Order of two Bloch levels at Γ in a hexagonal lattice with space group P6₃mc

A particle in the infinite continuum has H = −∇² + V, with

V = 0.2 C₁ − 0.2 C₂ − 0.1 C₃
C₁ = cos x + cos y + cos(x − y)
C₂ = [sin x − sin y − sin(x − y)] sin z
C₃ = sin 2z

The coordinates are the phases bᵢ·r of the cell's reciprocal basis, so ∇² = ∂x² + ∂x∂y + ∂y² + 1.5∂z², with energies in units of ħ²b₁²/2m. Reciprocal vectors G = (h, j, l) have integer entries, and |G|² = h² + hj + j² + 1.5l².

At Bloch vector k = (0, 0, 0), sector A is even under (x, y, z) → (x − y, −y, z + π), and odd under (−x + y, y, z). Sector B is odd under (−x + y, y, z) and (x − y, −y, z + π). Bound their lowest levels, E_A and E_B, and Δ = E_B − E_A.

Bounds are rounded outwards (lower ones down, upper ones up). Percentages and bounds on Δ come from the printed numbers.

Term by term V ≥ −(0.2×3 + 0.2×3 + 0.1×1) = −1.3, and subdividing the cell proves V ≥ v = −0.853.

Sector A has symmetrized waves of kinetic energy 1, 2.5, 2.5, …, of which eleven are needed.

function | kinetic energy t | mean square
f₁ = sin x + sin(x − y) | 1 | 1
f₂ = cos x sin z − cos(x − y) sin z | 2.5 | 1/2
f₃ = sin(2x − y) | 3 | 1/2
f₄ = sin(x − 2y) + sin(x + y) | 3 | 1
f₅ = sin 2x + sin(2x − 2y) | 4 | 1
f₆ = cos(x − 2y) sin z − cos(x + y) sin z | 4.5 | 1/2
f₇ = cos 2x sin z − cos(2x − 2y) sin z | 5.5 | 1/2
f₈ = sin(3x − 2y) + sin(3x − y) | 7 | 1
f₉ = sin x sin 2z + sin(x − y) sin 2z | 7 | 1/2
f₁₀ = cos(3x − 2y) sin z − cos(3x − y) sin z | 8.5 | 1/2
f₁₁ = sin(2x − y) sin 2z | 9 | 1/4

C₁f₁ = (1/2) f₁ + f₃ + (1/2) f₄ + (1/2) f₅
C₂f₁ = (1/2) f₂ − (1/2) f₆ − (1/2) f₇
C₃f₁ = f₉
Vf₁ = 0.1 f₁ − 0.1 f₂ + 0.2 f₃ + 0.1 f₄ + 0.1 f₅ + 0.1 f₆ + 0.1 f₇ − 0.1 f₉
C₁f₃ = (1/2) f₁ + (1/2) f₅ + (1/2) f₈
C₂f₃ = −(1/2) f₂ + (1/2) f₇ + (1/2) f₁₀
C₃f₃ = f₁₁
Vf₃ = 0.1 f₁ + 0.1 f₂ + 0.1 f₅ − 0.1 f₇ + 0.1 f₈ − 0.1 f₁₀ − 0.1 f₁₁

So f₁ has energy θ = 1 + 0.1 = 1.1, and squared couplings (after normalization) w₂ = 0.1²/2 = 0.005, w₃ = 0.2²/2 = 0.02, w₄ = 0.1² = 0.01, w₅ = 0.1² = 0.01, w₆ = 0.1²/2 = 0.005, w₇ = 0.1²/2 = 0.005 and w₉ = 0.1²/2 = 0.005. Orthogonal to f₁ and f₃, H ≥ t + v ≥ 2.5 − 0.853 = 1.647. So E = 1.0615 is a lower bound if the Schur complement of H − E on f₁ and f₃ is nonnegative. Each other function lowers that by at most the product of its couplings over t + v − E, which leaves [[a, b], [b, c]], with
a = 0.0385 − 0.005/0.5855 − 0.01/1.0855 − 0.01/2.0855 − 0.005/2.5855 − 0.005/3.5855 − 0.005/5.0855 ≥ 0.01164
c = 0.96925 − 0.005/0.5855 − 0.01/2.0855 − 0.005/3.5855 − 0.01/5.0855 − 0.005/6.5855 − 0.0025/7.0855 ≥ 0.95144
|b| = |0.1 + 0.005/0.5855 − 0.01/2.0855 + 0.005/3.5855| ≤ 0.10514
As a > 0 and ac ≥ b², E_A ≥ 1.0615. From above, f₁ + u f₃ has energy (1.1 + 0.2 u + 1.5 u²)/(1 + 0.5 u²), and u = −0.1 gives E_A ≤ 1.0896.

Sector B starts at t = 1, 2.5, 2.5, …, of which 13 are needed.

function | t | mean square
g₁ = cos x − cos(x − y) | 1 | 1
g₂ = sin x sin z + sin(x − y) sin z | 2.5 | 1/2
g₃ = cos(x − 2y) − cos(x + y) | 3 | 1
g₄ = cos 2x − cos(2x − 2y) | 4 | 1
g₅ = sin(2x − y) sin z | 4.5 | 1/4
g₆ = sin(x − 2y) sin z + sin(x + y) sin z | 4.5 | 1/2
g₇ = sin 2x sin z + sin(2x − 2y) sin z | 5.5 | 1/2
g₈ = cos(2x − 3y) − cos(2x + y) | 7 | 1
g₉ = cos(x − 3y) − cos(x + 2y) | 7 | 1
g₁₀ = cos x sin 2z − cos(x − y) sin 2z | 7 | 1/2
g₁₁ = sin(2x − 3y) sin z + sin(2x + y) sin z | 8.5 | 1/2
g₁₂ = sin(x − 3y) sin z + sin(x + 2y) sin z | 8.5 | 1/2
g₁₃ = cos(x − 2y) sin 2z − cos(x + y) sin 2z | 9 | 1/2

C₁g₁ = −(1/2) g₁ − (1/2) g₃ + (1/2) g₄
C₂g₁ = (1/2) g₂ − g₅ − (1/2) g₆ + (1/2) g₇
C₃g₁ = g₁₀
Vg₁ = −0.1 g₁ − 0.1 g₂ − 0.1 g₃ + 0.1 g₄ + 0.2 g₅ + 0.1 g₆ − 0.1 g₇ − 0.1 g₁₀
C₁g₃ = −(1/2) g₁ − (1/2) g₄ + (1/2) g₈ + (1/2) g₉
C₂g₃ = −(1/2) g₂ + (1/2) g₇ − (1/2) g₁₁ + (1/2) g₁₂
C₃g₃ = g₁₃
Vg₃ = −0.1 g₁ + 0.1 g₂ − 0.1 g₄ − 0.1 g₇ + 0.1 g₈ + 0.1 g₉ + 0.1 g₁₁ − 0.1 g₁₂ − 0.1 g₁₃

Here θ = 1 − 0.1 = 0.9, and w₂ = 0.1²/2 = 0.005, w₃ = 0.1² = 0.01, w₄ = 0.1² = 0.01, w₅ = 0.2²/4 = 0.01, w₆ = 0.1²/2 = 0.005, w₇ = 0.1²/2 = 0.005 and w₁₀ = 0.1²/2 = 0.005. Keeping g₁ and g₃, with E = 0.8775 below 2.5 − 0.853:
a = 0.0225 − 0.005/0.7695 − 0.01/2.2695 − 0.015/2.7695 − 0.005/3.7695 − 0.005/5.2695 ≥ 0.0039
c = 2.1225 − 0.005/0.7695 − 0.01/2.2695 − 0.005/3.7695 − 0.02/5.2695 − 0.01/6.7695 − 0.005/7.2695 ≥ 2.1043
|b| = |−0.1 + 0.005/0.7695 + 0.01/2.2695 − 0.005/3.7695| ≤ 0.09043
As a > 0 and ac ≥ b², E_B ≥ 0.8775. From above, g₁ + u g₃ has energy (0.9 − 0.2 u + 3 u²)/(1 + u²), and u = 0.048 gives E_B ≤ 0.8953.

So far −0.2121 ≤ Δ ≤ −0.1662, which already puts B lower. Now let P project on a sector's n functions of least kinetic energy, listed above or not. Ritz's upper bound ignores the rest. Schur's lower bound keeps the couplings to them, but lowers V to −0.853 among them. Aronszajn's lowers W = V + 0.853 ≥ 0 to WP(PWP)⁻¹PW, and also bounds the second level, which Temple's inequality needs.

sector | n | Ritz (upper) | Schur | Aronszajn | Temple | (upper − best lower)/splitting | time
A | 1 | 1.100 | 1.054 | 1.056 | 0.990 | 23% | 5 ms
A | 3 | 1.097 | 1.057 | 1.059 | 1.042 | 20% | 4 ms
A | 8 | 1.0759 | 1.0725 | 1.0726 | 1.0651 | 1.7% | 5 ms
A | 21 | 1.073158 | 1.073133 | 1.073134 | 1.073008 | 0.013% | 7 ms
A | 51 | 1.07313662 | 1.07313613 | 1.07313614 | 1.07313089 | 0.00025% | 13 ms
B | 1 | 0.900 | 0.873 | 0.874 | 0.833 | 14% | 5 ms
B | 3 | 0.898 | 0.876 | 0.877 | 0.860 | 11% | 5 ms
B | 9 | 0.8846 | 0.8820 | 0.8820 | 0.8778 | 1.4% | 6 ms
B | 22 | 0.882452 | 0.882437 | 0.882438 | 0.882378 | 0.0073% | 8 ms
B | 51 | 0.88243975 | 0.88243895 | 0.88243895 | 0.88243248 | 0.00042% | 13 ms

Hence −0.19069767 ≤ Δ ≤ −0.19069639, and B is lower. Among all the levels at this k (uncertified), E_A is shared by bands 5 and 6 and E_B is shared by bands 3 and 4.

First-order perturbation theory gives Δ = −0.2. Second order gives 1.1 − 0.005/1.5 − 0.03/2 − 0.01/3 − 0.005/3.5 − 0.005/4.5 − 0.005/6 ≈ 1.07496 for A, which is provably too high, by about 0.96% of |Δ|. For B it gives 0.9 − 0.005/1.5 − 0.01/2 − 0.01/3 − 0.015/3.5 − 0.005/4.5 − 0.005/6 ≈ 0.88210, which is provably too low, by about 0.18% of |Δ|.

Against E_A ≈ 1.073136, at n = 8 the Ritz value, 1.075860, is 0.002724 too high and the Schur bound, 1.072565, is 0.000571 too low. The omitted part of the state has mean kinetic energy 5.9 and mean potential −0.03 (uncertified), where the bound assumes −0.853. Giving every omitted function the least of their kinetic energies, 5.5, makes the Schur bound 1.072107, which multiplies its error by 1.8. Using the floor −1.3 instead makes the Schur bound 1.072143, which multiplies its error by 1.7.